Classical spins with compass and Kitaev terms on the NbO net, with J₁, K₁ and K₂

The infinite NbO net consists of the integer points (x, y, z) with one or two odd coordinates, with metric R² = x² + y² + z². Each site has a classical unit vector S in three dimensions, and each pair of class 1 has the energy J₁ S·S′ + K₁(n·S)(n·S′) and each pair of class 2 has the energy K₂ S_γS′_γ. For the separation (x, y, z) from S to S′, n is the shortest integer vector along it, and γ is the axis on which n vanishes.

class | R² | example | pairs per site
1 | 1 | (1,0,0) to (1,1,0) | 2
2 | 2 | (1,0,0) to (0,1,0) | 4

Bound the ground-state energy per site, E₀, for (J₁, K₁, K₂) = (−1, 1, −1), (−1, 1, 1), (2, −2, −1) and (1, −1, −1).

Decimal bounds are rounded outwards (lower ones down, upper ones up). Gaps come from the printed bounds.

The Luttinger–Tisza method relaxes |S| = 1 on every site to ⟨|S|²⟩ = 1 on average. The energy is then a quadratic form in Fourier modes, so E₀ ≥ min λ(k), where λ is the lowest eigenvalue of Λ = ½ Σ M e^(ik·r), summed over the separations r from one sublattice to another, with M the matrix of a bond S·MS′. Here k·r = ux + vy + wz, and the sublattices are those of (0,0,1), (0,1,0) and (1,0,0). The nonzero upper entries are
Λ(1x,2x) = J₁ cos u + K₁ cos u + 2K₂ cos v cos w
Λ(1x,3x) = Λ(1z,3z) = J₁ cos v
Λ(1y,2y) = Λ(1z,2z) = J₁ cos u
Λ(1y,3y) = J₁ cos v + K₁ cos v + 2K₂ cos u cos w
Λ(2x,3x) = Λ(2y,3y) = J₁ cos w
Λ(2z,3z) = J₁ cos w + K₁ cos w + 2K₂ cos u cos v

Symmetric points of the zone, with some exact eigenvalues, are:
k₁ = (0°, 0°, 0°): −J₁ − K₁ − 2K₂ (×3), and six more
k₂ = (180°, 0°, 0°): J₁ + K₁ − 2K₂ (×3), and six more
k₃ = (90°, 90°, 0°): −J₁ − K₁, −J₁ (×2), 0 (×3), J₁ (×2), J₁ + K₁
k₄ = (90°, 90°, 90°): 0 (×9)

For (−1, 1, −1), the largest singular value of M is 1 in class 1 and 1 in class 2, so term by term E₀ ≥ −2·1 − 4·1 = −6.
In floating point, λ = −2.7321, −2.7321, −1, 0 at the symmetric points. The least found is −2.7321, at k₁ and k₂. A grid of N steps along each reciprocal period misses at most B(2π/N)²/8, where B sums bounds on Λ's second derivatives in those phases. With B = 15/4, the grids N = 8, 64, 256 (refined only where needed, in interval arithmetic) each have the least λ = −2.73205, and so prove E₀ ≥ −3.03, −2.7366, −2.7324, in 10 s.
Noncoplanar spins with periods (1,1,1), (1,−1,1), (−1,1,1), pointing along [−919,1256,1256] at (1,0,0); [−1256,919,1256] at (0,1,0); [−1256,1256,919] at (0,0,1), have energies per site, coupling by coupling, of (−1.94321, 0.78884, −1.57768) and E ≤ −2.7320. So −2.7324 ≤ E₀ ≤ −2.7320. Relative to the size of the upper bound, the gaps were 120% (terms) and 0.015% (Luttinger–Tisza, all from the grid and rounding).

For (−1, 1, 1), the largest singular value of M is 1 in class 1 and 1 in class 2, so term by term E₀ ≥ −2·1 − 4·1 = −6.
Here λ = −2, −2, −1, 0 at the symmetric points. The least found is −2, at k₁ and k₂. With B = 15/4, the grids N = 8, 64, 256 each have the least λ = −2, and so prove E₀ ≥ −2.29, −2.0046, −2.0003, in 10 s.
Coplanar spins with periods (1,1,1), (1,−1,1), (−1,1,1), pointing along [0,−1,1] at (1,0,0); [−1,0,−1] at (0,1,0); [1,1,0] at (0,0,1), have energies (1, −1, −2) and E = −2. So −2.0003 ≤ E₀ ≤ −2. The gaps were 200% (terms) and 0.015% (Luttinger–Tisza, all from the grid and rounding).

For (2, −2, −1), the largest singular value of M is 2 in class 1 and 1 in class 2, so term by term E₀ ≥ −2·2 − 4·1 = −8.
Here λ = −4, −4, −2, 0 at the symmetric points. The least found is −4, at k₁ and k₂. With B = 9/2, the grids N = 8, 64, 256 each have the least λ = −4, and so prove E₀ ≥ −4.35, −4.0055, −4.0004, in 10 s.
Collinear spins with periods (1,1,1), (1,−1,1), (−1,1,1), pointing along [0,0,−1] at (1,0,0), (0,1,0); [0,0,1] at (0,0,1), have energies (−4/3, −4/3, −4/3) and E = −4. So −4.0004 ≤ E₀ ≤ −4. The gaps were 100% (terms) and 0.010% (Luttinger–Tisza, all from the grid and rounding).

For (1, −1, −1), the largest singular value of M is 1 in class 1 and 1 in class 2, so term by term E₀ ≥ −2·1 − 4·1 = −6.
Here λ = −2.7321, −2.7321, −1, 0 at the symmetric points. The least found is −2.7321, at k₁ and k₂. With B = 15/4, the grids N = 8, 64, 256 each have the least λ = −2.73205, and so prove E₀ ≥ −3.03, −2.7366, −2.7324, in 10 s.
Noncoplanar spins with periods (1,1,1), (1,−1,1), (−1,1,1), pointing along [919,1256,−1256] at (1,0,0); [−1256,−919,−1256] at (0,1,0); [−1256,1256,919] at (0,0,1), have energies (−0.3655, −0.7888, −1.5777) and E ≤ −2.7320. So −2.7324 ≤ E₀ ≤ −2.7320. The gaps were 120% (terms) and 0.015% (Luttinger–Tisza, all from the grid and rounding).